Casimir bounds for Mn₄ as a triangle with a dangling site

Sites 1, 2, 4 are Mn⁴⁺ (s = 3/2); site 3 is Mn³⁺ (s = 2). H = Σ J Sᵢ·Sⱼ over 4 bonds (model values, cm⁻¹):
J = 60 on 1–3, 2–3
J = 30 on 3–4
J = 10 on 1–2
Bound E₀, the lowest of its 320 energies, by splitting H into solvable pieces.

Bounds are rounded outwards (lower ones down, upper ones up). Gaps, the slack and its shares come from the printed numbers.

If H is a sum of pieces, E₀ is at least the sum of their lowest eigenvalues. S(A) sums the spins on the sites A, so S(A)² = Σ s(s+1) + 2Σ Sᵢ·Sⱼ. Two such spins of sizes a and b, coupled to c (written a ⊗ b → c), have S(A)·S(B) = [c(c+1) − a(a+1) − b(b+1)]/2. Images are under (1 2).

Minimizing each bond, E₀ ≥ −10×(3/2)×(3/2 + 1) − 2×60×(3/2)×(2 + 1) − 30×(3/2)×(2 + 1) = −712.5. That would need S₃·S(1,2,4) = −3×4.5 = −13.5, below its minimum −11.

A star is a site with some of its neighbours. A linear program shares the couplings among stars:
  30 S₃·S(1,2,4) ≥ −30×2×(9/2 + 1) = −330
  5 S₁·S(2,3) ≥ −5×(3/2)×(7/2 + 1) = −33.75; likewise S₂·S(1,3)
  25 S₃·S(1,2) ≥ −25×2×(3 + 1) = −200
Pairs in several pieces get their full J: 2×5 = 10 on 1–2; 30 + 25 + 5 = 60 on 1–3 (and pairs equivalent by symmetry). So E₀ ≥ −330 − 2×33.75 − 200 = −597.5. No weights do better: ⟨Sᵢ·Sⱼ⟩ = −2.75 on 1–2; −4 on 1–3, 2–3; −3 on 3–4 obeys all such inequalities at this energy. But it makes S(1,2,3)² = 13.5 + 2×(−2.75 − 2×4) = −8, below its minimum 0.

Adding triangles:
  30 S₃·S(1,2,4) ≥ −30×2×(9/2 + 1) = −330
  5 S(1,2,3)² ≥ 0
  20 S₃·S(1,2) ≥ −20×2×(3 + 1) = −160
Pairs in several pieces get their full J: 30 + 20 + 10 = 60 on 1–3. Subtract the squares' s(s+1) terms, 5×6 + 10×3.75 = 67.5. So E₀ ≥ −330 − 160 − 67.5 = −557.5.

S(A)², S(B)² and S(A)·S(B) commute, so mixed pieces are solvable too, bonded or not:
  30 S₃·S(1,2,4) ≥ −30×2×(9/2 + 1) = −330
  30 S₃·S(1,2) + 5 S(1,2)² is least at 2 ⊗ 3 → 1: 30×(−8) + 5×12 = −180
Pairs in several pieces get their full J: 2×30 = 60 on 1–3. Subtract the squares' s(s+1) terms, 10×3.75 = 37.5. So E₀ ≥ −330 − 180 − 37.5 = −547.5.

Any state's mean energy bounds E₀ from above. A collinear state with 3 down frustrates 1–2 and gives −2×180 − 90 + 22.5 = −427.5. In a coupled state Sᵢ acts as gᵢS(A) (projection theorem), with g = 1 at first. Joining A to B adds the energy K times the product S(A)·S(B), where K = Σ J gᵢgⱼ over the bonds between them:
  Align S(1,2,4) to 9/2: g = 1/3, inner bonds 10×2.25 = 22.5.
  S(1,2,4) with S₃, 9/2 ⊗ 2 → 5/2: product (8.75 − 24.75 − 6)/2 = −11, K = 2×60×(1/3) + 30×(1/3) = 50, energy −550.
So E₀ ≤ 22.5 − 550 = −527.5, with S = 5/2.

method | certified E₀ | relative gap to −533.67
4 bonds | ≥ −712.50 | 34%
+ 6 stars | ≥ −597.50 | 12%
+ 1 triangle | ≥ −557.50 | 4.5%
2 pieces as above | ≥ −547.50 | 2.6%
SDP, ⟨O†O⟩ ≥ 0 for O linear in the spins (4 moments, <0.1 s) | ≥ −674.02 | 26%
SDP, O quadratic (17 moments, <0.1 s) | ≥ −533.89 | 0.041%
collinear | ≤ −427.50 | 20%
coupled | ≤ −527.50 | 1.2%
diagonalization (blocks ≤ 12, <0.1 s) | −533.68 to −533.67 | 0

Uncertified ⟨Sᵢ·Sⱼ⟩, averaged over images, in the ground state (coupled state in brackets): 2.25 (2.25) on 1–2, −3.84 (−3.67) on 1–3, −3.18 (−3.67) on 3–4. The last split's slack, −533.67 + 547.5 = 13.83, divides among its pieces by how far their means in that state (from unrounded correlations) exceed their minima:
piece | mean | minimum | share with images
30 S₃·S(1,2) + 5 S(1,2)² | −170.36 | −180 | 70%
30 S₃·S(1,2,4) | −325.8 | −330 | 30%

Diagonalization finds S = 5/2 for the ground state. It puts other total spins, led by 3/2, above −464.28, so at least 69.39 cm⁻¹ higher.